Ising model on the simple cubic lattice, with J₁, J₂, J₃, J₅ and J₆

The infinite simple cubic lattice consists of the integer points (x, y, z), with metric R² = x² + y² + z². Each site has a spin σ = ±1, and H = Σ J σᵢσⱼ, counting each pair once, with couplings labelled by symmetry class.

class | R² | example | pairs per site
1 | 1 | (0,0,0) to (1,0,0) | 3
2 | 2 | (0,0,0) to (1,1,0) | 6
3 | 3 | (0,0,0) to (1,1,1) | 4
5 | 5 | (0,0,0) to (2,1,0) | 12
6 | 6 | (0,0,0) to (2,1,1) | 12

Bound the ground-state energy per site, E₀, for (J₁, J₂, J₃, J₅, J₆) = (3, 2, −1, −3, −3), (−4, −3, 1, 1, 1) and (3, 2, 2, −1, −1).

With spatial averages C = ⟨σᵢσⱼ⟩, the energy per site is E = 3J₁C₁ + 6J₂C₂ + 4J₃C₃ + 12J₅C₅ + 12J₆C₆. An inequality that holds in every state of a small cluster can be averaged over all the cluster's symmetry images. That makes it a linear constraint on these moments in any configuration, periodic or not. Below, a, b, c, … are the values on a cluster's sites, in order, and brackets give the classes of their pairs. Each step adds a constraint that the last optimum violates, and minimizes E again. The steps were picked from a wider search, with the final certificate known.

For (3, 2, −1, −3, −3), E = 9C₁ + 12C₂ − 4C₃ − 36C₅ − 36C₆. Term by term, E ≥ −97 at the moments (C₁, C₂, C₃, C₅, C₆) = (−1, −1, 1, 1, 1).
On the triangle a (2,1,0), b (1,2,0), c (0,0,1) [ab in class 2; ac, bc in 6], ⟨(a+b−c)²⟩ = 3 + 2C₂ − 4C₆ ≥ 1, as the sum is odd, so L₁ = 1 + C₂ − 2C₆ ≥ 0. It was −2 at the last optimum; now linear programming gives E ≥ −73 at (−1, 1, 1, 1, 1).
On the triangle a (0,0,0), b (1,0,0), c (2,1,1) [ab in 1; bc in 3; ac in 6], (a+b−c)² ≥ 1 gives L₂ = 1 + C₁ − C₃ − C₆ ≥ 0. It was −2; now E ≥ −65 at (−1, 1, −1, 1, 1).
On (0,0,0), (2,1,0), (1,0,1) [ac in 2; bc in 3; ab in 5], (b+c−a)² ≥ 1 gives L₃ = 1 − C₂ + C₃ − C₅ ≥ 0. It was −2; now E ≥ −179/3 at (−1, −1/3, −1/3, 1, 1/3).
On (0,0,0), (1,2,0), (2,0,1) [ab, ac in 5; bc in 6], (b+c−a)² ≥ 1 gives L₄ = 1 − 2C₅ + C₆ ≥ 0. It was −2/3; now E ≥ −55 at (1, 1, 1, 1, 1).
The certificate is E + 55 = 17L₁ + 9L₂ + 5L₃ + 7L₄ + 17(1 − C₅), in which no term is negative. From above, a search of periodic cells suggests σ = +1 everywhere. Per cell 0 of 3, 0 of 6, 0 of 4, 0 of 12 and 0 of 12 pairs are antiparallel, which matches the optimum, so E₀ = −55.
Relative to the ordering energy (a uniformly random configuration’s energy minus this one’s), 55, the gap went 76%, 33%, 18%, 8.5%, 0, and dropping one constraint reopens it to 62% (L₁), 33% (L₂), 18% (L₃) or 8.5% (L₄). For general couplings the multipliers are 3J₁ + 6J₂ + 4J₃ on L₁, 3J₁ on L₂, 3J₁ + 4J₃ on L₃, 9J₁ + 12J₂ + 8J₃ + 12J₆ on L₄ and −21J₁ − 24J₂ − 20J₃ − 12J₅ − 24J₆ on (1 − C₅). Varying J₂ alone, the proof holds for 17/12 ≤ J₂ ≤ 65/24.

For (−4, −3, 1, 1, 1), E = −12C₁ − 18C₂ + 4C₃ + 12C₅ + 12C₆. With L₁ to L₄, E ≥ −58 at (1, 1, −1, −1, −1).
On (0,0,0), (1,0,0), (2,1,0) [ab in 1; bc in 2; ac in 5], (a−b+c)² ≥ 1 gives L₅ = 1 − C₁ − C₂ + C₅ ≥ 0. It was −2; now E ≥ −34 at (−1, 1, −1, −1, −1).
On (1,2,0), (0,0,1), (2,1,2) [all pairs in class 6], (a+b+c)² ≥ 1 gives L₆ = 1 + 3C₆ ≥ 0. It was −2; now E ≥ −26 at (−1, 1, −1, −1, −1/3).
On (1,0,0), (2,1,0), (0,0,1) [ab, ac in 2; bc in 6], (b+c−a)² ≥ 1 gives L₇ = 1 − 2C₂ + C₆ ≥ 0. It was −4/3; now E ≥ −22 at (1/3, 1/3, −1, −1/3, −1/3).
On (0,0,0), (1,1,0), (0,0,1) [ac in 1; ab in 2; bc in 3], (b+c−a)² ≥ 1 gives L₈ = 1 − C₁ − C₂ + C₃ ≥ 0. It was −2/3, but (−1/3, 1/3, −1, −1, −1/3) still reaches −22.
On the sites of L₄, (a+b+c)² ≥ 1 gives L₉ = 1 + 2C₅ + C₆ ≥ 0. It was −4/3; now E ≥ −58/3 at (1/3, 1/3, −1/3, −1/3, −1/3).
On a (0,0,−1), b (−1,−1,0), c (0,0,0), d (0,1,0), e (1,0,1) [ac, cd in 1; ad, bc, ce in 2; ab, de in 3; ae, bd in 5; be in 6], ⟨(a+b−c+d+e)²⟩ = 5 − 4C₁ − 2C₂ + 4C₃ + 4C₅ + 2C₆ ≥ 1, so L₁₀ = 2 − 2C₁ − C₂ + 2C₃ + 2C₅ + C₆ ≥ 0. It was −2/3; now E ≥ −18 at (2/3, 1/3, 0, 0, −1/3).
The certificate is E + 18 = 8L₅ + 2L₆ + 4L₇ + 2L₁₀. Take σ = −1 only where z ≡ 0, 1 mod 4 (4-site cell). Per cell 2 of 12, 8 of 24, 8 of 16, 24 of 48 and 32 of 48 pairs are antiparallel, which matches the optimum, so E₀ = −18.
Relative to the ordering energy, 18, the gap went 222%, 89%, 44%, 22%, 22%, 7.4%, 0, and dropping one constraint reopens it to 44% (L₅), 22% (L₆), 30% (L₇) or 7.4% (L₁₀). The simpler choice of σ = −1 only where x + y + z ≡ 0 mod 2 (2-site cell, rock-salt order) has moments (−1, 1, −1, −1, 1), so the certificate's nonzero term is L₆ = 4, and it lies 2·4 = 8 above the lower bound.

For (3, 2, 2, −1, −1), E = 9C₁ + 12C₂ + 8C₃ − 12C₅ − 12C₆. With L₁ to L₁₀, E ≥ −35 at (−1, −1, −1, 1/2, 0).
On a (−1,−1,0), b (0,0,0), c (1,0,0), d (0,1,0), e (−1,−1,1), f (0,0,1), g (1,0,1), k (0,1,1), add these lines, whose means follow the arrows:
  2(ae + cg + dk) − (bc + bd + fg + fk) → 2C₁
  2(cd + gk) + ab + ef − (bg + bk + cf + df) → 2C₂
  2(ck + dg) + af + be → 6C₃
  −2(ac + ad + eg + ek) → −8C₅
  −2(ag + ak + ce + de) → −8C₆
Over 2⁸ states the least sum is −6, so L₁₁ = 3 + C₁ + C₂ + 3C₃ − 4C₅ − 4C₆ ≥ 0. It was −4; now E ≥ −217/9 at (−1, −1, 1/9, 4/9, −1/9).
On a (0,0,0), b (2,0,0), c (0,1,0), d (2,1,0), e (1,2,0), f (0,0,1), g (2,0,1), k (0,1,1), l (2,1,1), m (1,2,1), o (1,1,2), add:
  2em + af + bg + ck + dl → 6C₁
  2mo + ce + de + km + ko + lm + lo → 8C₂
  cm + dm + ek + el − (fo + go) → 2C₃
  2eo + co + do − (ad + ae + bc + be + fl + fm + gk + gm) → −4C₅
  −(al + am + ao + bk + bm + bo + cg + df + ef + eg) → −10C₆
Over 2¹¹ states the least sum is −6, so L₁₂ = 3 + 3C₁ + 4C₂ + C₃ − 2C₅ − 5C₆ ≥ 0. It was −38/9; now E ≥ −79/5 at (1/5, −1, −1, 2/15, −1/3).
On a (0,0,−1), b (1,0,−1), c (0,1,−1), d (1,1,−1), e (−1,−1,0), f (2,−1,0), g (0,0,0), k (1,0,0), l (0,1,0), m (1,1,0), o (−1,2,0), p (2,2,0), r (0,0,1), s (1,0,1), t (0,1,1), u (1,1,1), add:
  4(gk + gl + km + lm) + 2(ab + ac + ag + bd + bk + cd + cl + dm + gr + ks + lt + mu + rs + rt + su + tu) → 48C₁
  6(ad + bc + ru + st) + 4(gm + kl) + 2(ak + al + bg + bm + cg + cm + dk + dl + gs + gt + kr + ku + lr + lu + ms + mt) − 2(eg + fk + lo + mp) → 56C₂
  3(am + bl + ck + dg + gu + kt + ls + mr) + ae + bf + co + dp + er + fs + ot + pu → 32C₃
  −2(ek + el + fg + fm + go + kp + lp + mo) − 4(as + at + br + bu + cr + cu + ds + dt) → −48C₅
  −2(af + ao + be + bp + ce + cp + df + do + es + et + fr + fu + or + ou + ps + pt) → −32C₆
Over 2¹⁶ states the least sum is −40, so L₁₃ = 5 + 6C₁ + 7C₂ + 4C₃ − 6C₅ − 4C₆ ≥ 0. It was −64/15; now E ≥ −146/13 at (6/13, −7/13, 2/13, 8/13, 3/13).
On a (0,0,0), b (2,0,0), c (1,1,0), d (0,2,0), e (2,2,0), f (1,0,1), g (0,1,1), k (1,1,1), l (2,1,1), m (1,2,1), o (0,0,2), p (2,0,2), r (1,1,2), s (0,2,2), t (2,2,2), add:
  −8(ck + fk + gk + kl + km + kr) → −48C₁
  4(cf + cg + cl + cm + fg + fl + fr + gm + gr + lm + lr + mr) + 3(ac + af + ag + bc + bf + bl + cd + ce + dg + dm + el + em + fo + fp + go + gs + lp + lt + ms + mt + or + pr + rs + rt) → 120C₂
  8(ak + bk + dk + ek + ko + kp + ks + kt) → 64C₃
  −7(al + am + ar + bg + bm + br + co + cp + cs + ct + df + dl + dr + ef + eg + er + fs + ft + gp + gt + lo + ls + mo + mp) → −168C₆
  2(ab + ad + ao + be + bp + de + ds + et + op + os + pt + st) − 8(cr + fm + gl) → 0, in a further class 4, with R² = 4
Over 2¹⁵ states the least sum is −96, so L₁₄ = 12 − 6C₁ + 15C₂ + 8C₃ − 21C₆ ≥ 0. It was −32/13; now E ≥ −4002/361 at (118/361, −155/361, 66/361, 224/361, 87/361).
On the sites of L₁₃, add:
  ab + ac + ag + bd + bk + cd + cl + dm + gr + ks + lt + mu + rs + rt + su + tu → 16C₁
  3(ad + bc + ru + st) + 2(gm + kl) → 16C₂
  ae + am + bf + bl + ck + co + dg + dp + er + fs + gu + kt + ls + mr + ot + pu → 16C₃
  −(ek + el + fg + fm + go + kp + lp + mo) − 3(as + at + br + bu + cr + cu + ds + dt) → −32C₅
  −(af + ao + au + be + bp + bt + ce + cp + cs + df + do + dr + es + et + fr + fu + or + ou + ps + pt) → −20C₆
Over 2¹⁶ states the least sum is −20, so L₁₅ = 5 + 4C₁ + 4C₂ + 4C₃ − 8C₅ − 5C₆ ≥ 0. It was −306/361; now E ≥ −1041/97 at (13/679, −23/97, −195/679, 131/679, 195/679).
The certificate is E + 1041/97 = (93/194)L₁₁ + (105/194)L₁₂ + (183/194)L₁₃ + (7/97)L₁₄ + (81/194)L₁₅. Take σ = −1 only where x + 3y − z ≡ 0, 1, 2 mod 6 (6-site cell). Per cell 10 of 18, 20 of 36, 16 of 24, 32 of 72 and 24 of 72 pairs are antiparallel, and the moments are (−1/9, −1/9, −1/3, 1/9, 1/3), so −1041/97 ≤ E₀ ≤ −31/3. The gap, (183/194)·(2/9) + (7/97)·(4/3) + (81/194)·(2/9) = 116/291, comes from L₁₃ = 2/9, L₁₄ = 4/3 and L₁₅ = 2/9. The search did not close it.
Relative to the ordering energy, 31/3, the gap went 239%, 133%, 53%, 8.7%, 7.3%, 3.9%, and dropping one constraint widens it to 8.8% (L₁₁), 6.5% (L₁₂), 33% (L₁₃), 8.2% (L₁₄) or 7.3% (L₁₅). The simpler choice of σ = −1 only where z ≡ 0 mod 2 (2-site cell) has moments (1/3, −1/3, −1, 1/3, −1/3), so the certificate's nonzero terms are L₁₂ = 8/3 and L₁₄ = 4, and it lies (105/194)·(8/3) + (7/97)·4 = 168/97 above the lower bound.

The searches whose results were kept took 5 s.